Partition function of an Ising antiferromagnet on a Möbius ladder of 9 rungs

Spins σ = ±1 on sites a to r have H = −ΣJσσ′ over 27 bonds.
J = −1: ab, aj, ar, cd, cl, de, dm, ef, fo, gp, hi, hq, ij, jk, kl, mn, op
J = −2: bc, bk, en, fg, gh, ir, lm, no, pq, qr
Bound ln Z at kT = 3.

Bounds are rounded outwards (lower ones down, upper ones up), and the gaps between them come from the printed numbers.

As a trial state, keep only the tree ab, aj, ar, bc, bk, cd, cl, en, fg, fo, gh, hq, ir, lm, no, pq, qr. Correlations multiply along it, with t₁ = tanh(1/3) = 0.3215 and t₂ = tanh(2/3) = 0.5828, so the other bonds' J⟨σσ⟩ are: de via cbarqhgfon, t₁⁵t₂⁶; dm via cl, t₁²t₂; ef via no, t₁t₂²; gp via hq, t₁t₂²; hi via qr, t₁t₂²; ij via ra, t₁²t₂; jk via ab, t₁²t₂; kl via bc, t₁t₂²; mn via lcbarqhgfo, t₁⁵t₂⁶; op via fghq, t₁²t₂³. Gibbs–Bogoliubov adds (3t₁²t₂ + 4t₁t₂² + t₁²t₂³ + 2t₁⁵t₂⁶)/T to 18 ln 2 + 7 ln cosh(1/3) + 10 ln cosh(2/3), so ln Z ≥ 15.146. Retuning the tree's correlations gives 15.261, with hq moving most, to −0.60.

If a random tree contains each bond with probability ρ, then H is the mean of tree models with couplings J/ρ, and convexity bounds ln Z from above. With the two trees
ar, bc, bk, cl, de, ef, en, fg, fo, gh, gp, hi, ir, jk, lm, mn, pq
ab, aj, bc, bk, cd, dm, en, fg, gh, hq, ij, ir, kl, no, op, pq, qr
equally likely, ln Z ≤ 18 ln 2 + (31/2) ln cosh(2/3) + (3/2) ln cosh(4/3) ≤ 16.754. Weighting all spanning trees by Π|J| makes ρ = |J| times the effective resistance: it runs from about 0.47 on hq to about 0.78 on fg. The unrounded values give 16.731.

Any n sites can hold Σρ ≤ n − 1, and within that limit the best ρ evens out |J|/ρ. Taking the densest part each time, and then contracting it, gives the bonds among e, f, g, h, i, n, o, p, q, r, with Σ|J| = 20 for nine tree bonds; then the rest, with Σ|J| = 17 for eight tree bonds. So ln Z ≤ 18 ln 2 + 9 ln cosh(20/27) + 8 ln cosh(17/24) ≤ 16.607, whatever the signs.

Splitting Z by the relative signs of some spins merges them into one, which feels the sum of their fields. Each line bounds one branch's ln Z with its own best ρ, after any constant ΣJσσ′/T among the merged spins.
i = q: field −2h − j − 2p − 4r; 17 ln 2 + ln cosh(4/3) + 3 ln cosh(7/9) + 4 ln cosh(3/4) + 8 ln cosh(17/24) ≤ 16.211
i = −q: field −j + 2p; 17 ln 2 + 15 ln cosh(2/3) + ln cosh(1/3) ≤ 14.951
i = q = g: field −2f − 4h − j − 3p − 4r; 16 ln 2 + 2 ln cosh(4/3) + ln cosh(1) + 4 ln cosh(3/4) + 8 ln cosh(17/24) ≤ 15.8306
i = q = −g: field 2f − j − p − 4r; 16 ln 2 + ln cosh(4/3) + 12 ln cosh(25/36) + ln cosh(2/3) ≤ 14.6923
i = −q = g: field −2f − 2h − j + p; 16 ln 2 + 14 ln cosh(2/3) + ln cosh(1/3) ≤ 14.0497
i = −q = −g: field 2f + 2h − j + 3p; 16 ln 2 + ln cosh(1) + 4 ln cosh(3/4) + 9 ln cosh(2/3) + ln cosh(1/3) ≤ 14.4791
The table sums Z over these branches and those of further splits, giving each its own retuned tree for the lower bound. The spins are picked greedily for the upper bound, in an untimed search. Gaps are relative to ln Z − 18 ln 2, which by enumeration is 3.284.
spins merged | ln Z ≥ | ln Z ≤ | gap | time
iq | 15.349 | 16.461 | 34% | 0.2 s
iqg | 15.398 | 16.389 | 30% | 0.4 s
iqgo | 15.444 | 16.321 | 27% | 0.6 s
iqgoe | 15.495 | 16.189 | 21% | 0.9 s
iqgoea | 15.563 | 16.151 | 18% | 2 s
iqgoeac | 15.669 | 16.034 | 11% | 3 s
iqgoeack | 15.727 | 15.875 | 4.5% | 3 s

Of nine rings of 4 bonds, none is frustrated. Enumeration gives the levels −37 (×2), −31 (×6), −29 (×28), −27 (×80), … and ln Z = 15.761. Bethe's choice ρ = 1 gives 15.479, which the bounds already show to be too low. At other temperatures, without branching, ln Z is bounded as follows.
T | tree ≥ | exact | reweighted ≤
12 | 12.64 | 12.68 | 12.76
6 | 13.13 | 13.28 | 13.58
3/2 | 25.45 | 25.56 | 26.28
3/4 | 50.02 | 50.03 | 50.08